An exciton in a polarizable monolayer in a magnetic field

The Rytova–Keldysh attraction with screening length r₀ = 0.5 is v = ∫₀^∞ e^(−t) dt/√(r² + 0.25t²). In excitonic units the relative motion in the continuum plane has H = −½∇² + V, with V = −v + 0.005r² for equal masses and zero pseudomomentum in a field B = 0.2. Enclose E, the third level with angular momentum m = 0.

Bounds are rounded outwards (lower ones down, upper ones up), and coefficients so as to lower each tangent and raise the parabola. Gaps and percentages come from the printed numbers.

Near 0, v ≈ 2 ln(0.5615/r) + 4r, and far out v ≈ 1/r − 0.25/r³. Since V ≥ −1/r, the Coulomb level with two nodes, n = 5/2, gives E ≥ −1²/(2·2.5²) = −2/25. V is convex in 1/r, so it lies above its tangent at r = 4.1, 0.2462 − 1.652/r. Hence E ≥ 0.2462 − 1.652²/(2·2.5²) ≥ 0.0278. V is concave in r², so it lies below the parabola −0.2219 + 0.006637r² that touches at r = 6.7. Its frequency is ω = √0.013274, so E ≤ −0.2219 + 5ω ≤ 0.3542.

Some values, each from the unrounded v:
r | r·v | V | tangent | parabola
0.2 | 0.538 | −2.69 | −8.01 | −0.222
0.6 | 0.793 | −1.32 | −2.51 | −0.220
1 | 0.881 | −0.876 | −1.41 | −0.215
3 | 0.977 | −0.281 | −0.304 | −0.162
4 | 0.986 | −0.167 | −0.167 | −0.116
6 | 0.993 | 0.0144 | −0.0291 | 0.0170
8 | 0.996 | 0.195 | 0.0397 | 0.203
10 | 0.998 | 0.400 | 0.0810 | 0.442
30 | 1.00 | 4.47 | 0.191 | 5.75

Temple's E ≥ ⟨H⟩ − variance/(ρ − ⟨H⟩) needs a floor ρ under all but three levels of m = 0. The tangent at r = 5.2, with n = 7/2, gives 0.4025 − 2.382²/(2·3.5²) ≥ 0.1709, which is below E. Counting nodes in a staircase below V gives ρ = 0.44.

Lehmann's and Ritz's bounds from (1 + αr)exp(−αr), with a geometric sequence of α chosen afresh in each row. The moments (uncertified) are Ritz's, and the variance is that of the mixture with the highest Temple bound. Gaps are relative to the last ⟨v⟩.
functions | first α | ratio | ⟨r⟩ | ⟨v⟩ | variance | lower | upper | gap/⟨v⟩ | seconds, given the α
3 | 0.63 | 1.2 | 6.20 | 0.283 | 0.018 | 0.150 | 0.243 | 0.34 | 0.08
4 | 0.5 | 1.2 | 5.57 | 0.318 | 0.014 | 0.164 | 0.230 | 0.24 | 0.05
5 | 0.7 | 1.3 | 5.91 | 0.272 | 0.0048 | 0.201 | 0.224 | 0.083 | 0.06
7 | 0.9 | 1.2 | 5.71 | 0.276 | 0.0012 | 0.2118 | 0.2173 | 0.020 | 0.2
10 | 0.7 | 1.2 | 5.65 | 0.277 | 0.0014 | 0.2142 | 0.2160 | 0.0065 | 0.1
14 | 0.6 | 1.2 | 5.65 | 0.277 | 1.5e-4 | 0.21532 | 0.21581 | 0.0018 | 0.1
19 | 0.5 | 1.2 | 5.65 | 0.277 | 2.9e-5 | 0.21569 | 0.21580 | 4.0e-4 | 0.2

So 0.21569 ≤ E ≤ 0.21580. Half of the variance comes from r < 5.2 with three functions, and from r < 0.021 with 19. Relative to ⟨v⟩, the earlier lower bounds fall short of the best upper one by 107% (Coulomb) and 68% (tangent).

Varying r₀:
r₀ | tangent | parabola | lower | upper
0.175 | 0.0253 | 0.3535 | 0.1833 | 0.1847
0.35 | 0.0267 | 0.3539 | 0.20268 | 0.20359
0.5 | 0.0278 | 0.3542 | 0.21569 | 0.21580
0.7 | 0.031 | 0.355 | 0.22866 | 0.22895
1.4 | 0.0434 | 0.3587 | 0.26098 | 0.26110